What does it cost to align the spins of Au³⁹⁺?

Au³⁹⁺ (zirconium-like gold) has 40 electrons and a fixed nucleus, with H = Σᵢ(−½∇ᵢ² − 79/rᵢ) + W (continuum, nonrelativistic, atomic units), where W sums 1/rᵢⱼ over 780 pairs. Bound the lowest energy E(S) at total spin S = 0, 3, 6, 9, 12, 15, 19 and 20, and compare it with the ground state's, E₀.

Bounds, including those on the percentage cost of full polarization, are rounded outwards (lower ones down, upper ones up). Gaps and percentages come from the printed numbers.

The Hartree–Fock determinant [Kr] 4d⁴ ⁵D gives E₀ ≤ −16936. A multiplet of spin S or more has a component with 20 + S electrons up and 20 − S down, which fill levels separately. Without W, shell n holds n² of each at −3120.5/n²:

S | up, by shell | down, by shell | Σ 1/(2n²) | E(S) ≥
0 | 1 + 4 + 9 + 6 | 1 + 4 + 9 + 6 | 27/8 | −21064
3 | 1 + 4 + 9 + 9 | 1 + 4 + 9 + 3 | 27/8 | −21064
6 | 1 + 4 + 9 + 12 | 1 + 4 + 9 | 27/8 | −21064
9 | 1 + 4 + 9 + 15 | 1 + 4 + 6 | 317/96 | −20609
12 | 1 + 4 + 9 + 16 + 2 | 1 + 4 + 3 | 481/150 | −20013
15 | 1 + 4 + 9 + 16 + 5 | 1 + 4 | 31/10 | −19348
19 | 1 + 4 + 9 + 16 + 9 | 1 | 67/25 | −16726
20 | 1 + 4 + 9 + 16 + 10 | 0 | 11/5 | −13731

This already excludes S ≥ 19 for the ground state. Smearing the 40 electrons to Gaussians of width s lowers their repulsion, and their difference from a screening charge (charges q shaped like exp(−r²/a²)) has a positive Coulomb energy. Dropping that square gives Onsager's inequality W ≥ Σᵢu(rᵢ) − D, with u(r) = maxₛ[Σq erf(r/√(a² + s²))/r − 1/(√(2π)s)] and D = ΣΣqq′/√(π(a² + a′²)). That leaves independent electrons, whose lowest levels we add up. In −½∇² − 79/r + u with no condition on the spin, (q, a) = (1.6, 0.018), (5.5, 0.051), (16.3, 0.13), (16.6, 0.33) gives D ≤ 3834.10 and, per electron, the lower bounds 1s² −2777.01, 2s² −522.70, 2p⁶ −506.79, 3s² −172.13, 3p⁶ −164.52, 3d¹⁰ −150.07, 4s² −78.62, 4p⁶ −75.20, 4d⁴ −68.97, so E₀ ≥ −13356.56 − 3834.10 ≥ −17191.

Refitting the screening for each S, and taking a determinant of that spin, brackets each excitation energy:

S | determinant | E(S) ≤ | E(S) ≥ | E(S) − E₀
0 | [Kr] 4d⁴ | −16936 | −17191 | 0 to 255
3 | [Ar] 3d¹⁰ 4s² 4p⁵ 4d⁵ | −16931 | −17185 | 0 to 260
6 | [Ar] 3d¹⁰ 4s 4p³ 4d⁵ 4f³ | −16889 | −17140 | 0 to 302
9 | [Ar] 3d⁷ 4s 4p³ 4d⁵ 4f⁶ | −16630 | −16868 | 68 to 561
12 | [Ne] 3s² 3p⁵ 3d⁵ 4s 4p³ 4d⁵ 4f⁷ 5s 5p | −16312 | −16535 | 401 to 879
15 | [Ne] 3s 3p³ 3d⁵ 4s 4p³ 4d⁵ 4f⁷ 5s 5p³ 5d | −15924 | −16128 | 808 to 1267
19 | 1s² 2s 2p³ 3s 3p³ 3d⁵ 4s 4p³ 4d⁵ 4f⁷ 5s 5p³ 5d⁵ | −13929 | −14079 | 2857 to 3262
20 | 1s 2s 2p³ 3s 3p³ 3d⁵ 4s 4p³ 4d⁵ 4f⁷ 5s 5p³ 5d⁵ 5f | −11122 | −11243 | 5693 to 6069

Here are the certificates for four of these rows. For S = 6, (q, a) = (1.7, 0.019), (5.9, 0.053), (17.1, 0.14), (15.2, 0.33) and D ≤ 3838.08 (the unrounded sum of self-energies near 60.7, 262, 833, 279 and cross terms near 201, 232, 88.2, 760, 303, 818). For S = 9, (q, a) = (1.6, 0.018), (6.2, 0.053), (14, 0.14), (18.1, 0.32) and D ≤ 3657.33 (the unrounded sum of self-energies near 56.7, 289, 559, 408 and cross terms near 200, 179, 102, 654, 390, 819). For S = 15, (q, a) = (2.2, 0.021), (8.6, 0.067), (14.5, 0.2), (14.4, 0.44) and D ≤ 3172.48 (the unrounded sum of self-energies near 91.9, 440, 419, 188 and cross terms near 304, 179, 81.2, 667, 314, 487). For S = 20, (q, a) = (1.8, 0.03), (6, 0.085), (16.3, 0.22), (15.8, 0.5) and D ≤ 2452.21 (the unrounded sum of self-energies near 43.1, 169, 482, 199 and cross terms near 135, 149, 64.1, 468, 211, 532). Lower bounds on the filled levels:

subshell | S = 6 | S = 9 | S = 15 | S = 20
1s | 1↑ 1↓ −2778.45 | 1↑ 1↓ −2787.78 | 1↑ 1↓ −2810.98 | 1↑ −2894.82
2s | 1↑ 1↓ −522.98 | 1↑ 1↓ −531.10 | 1↑ 1↓ −550.77 | 1↑ −592.79
2p | 3↑ 3↓ −507.20 | 3↑ 3↓ −515.75 | 3↑ 3↓ −536.15 | 3↑ −584.59
3s | 1↑ 1↓ −171.62 | 1↑ 1↓ −175.55 | 1↑ −188.27 | 1↑ −205.06
3p | 3↑ 3↓ −164.04 | 3↑ 3↓ −168.30 | 3↑ −181.65 | 3↑ −200.26
3d | 5↑ 5↓ −149.66 | 5↑ 2↓ −154.81 | 5↑ −169.68 | 5↑ −190.79
4s | 1↑ −78.50 | 1↑ −79.63 | 1↑ −85.44 | 1↑ −91.90
4p | 3↑ −75.08 | 3↑ −76.28 | 3↑ −82.28 | 3↑ −89.25
4d | 5↑ −68.83 | 5↑ −70.18 | 5↑ −76.62 | 5↑ −84.12
4f | 3↑ −60.99 | 6↑ −62.38 | 7↑ −69.64 | 7↑ −76.93
5s | empty | empty | 1↑ −47.76 | 1↑ −50.25
5p | empty | empty | 3↑ −46.18 | 3↑ −48.85
5d | empty | empty | 1↑ −43.38 | 5↑ −46.17
5f | empty | empty | empty | 1↑ −42.55

So E(6) ≥ −13301.00 − 3838.08 ≥ −17140, E(9) ≥ −13210.48 − 3657.33 ≥ −16868, E(15) ≥ −12954.56 − 3172.48 ≥ −16128 and E(20) ≥ −8790.13 − 2452.21 ≥ −11243. As −16868 > −16936, every ground state of Au³⁹⁺ has S ≤ 8. S = 6 is not excluded: its determinant is 47 above the best one, but its gap is 251. Between neighbouring rows the bounds prove E(6) < E(9), E(9) < E(12), E(12) < E(15), E(15) < E(19) and E(19) < E(20).

Each gap, split by evaluating the steps in the determinant, against its exchange energy X (uncertified):

S | gap | smearing loss | dropped square | the rest | X | gap/X
0 | 255 | 112 | 140 | 3 | 270 | 0.94
3 | 254 | 111 | 141 | 2 | 271 | 0.94
6 | 251 | 110 | 138 | 3 | 275 | 0.91
9 | 238 | 104 | 132 | 2 | 269 | 0.88
12 | 223 | 96 | 124 | 3 | 262 | 0.85
15 | 204 | 87 | 114 | 3 | 258 | 0.79
19 | 150 | 62 | 87 | 1 | 235 | 0.64
20 | 121 | 45 | 75 | 1 | 215 | 0.56

From S = 0 to 20 the antiparallel pairs, which no Fermi hole keeps apart, go from 400 to 0, and the smearing loss from 41% to 21% of X. Full polarization costs between 33.6% and 35.4% of the total binding energy.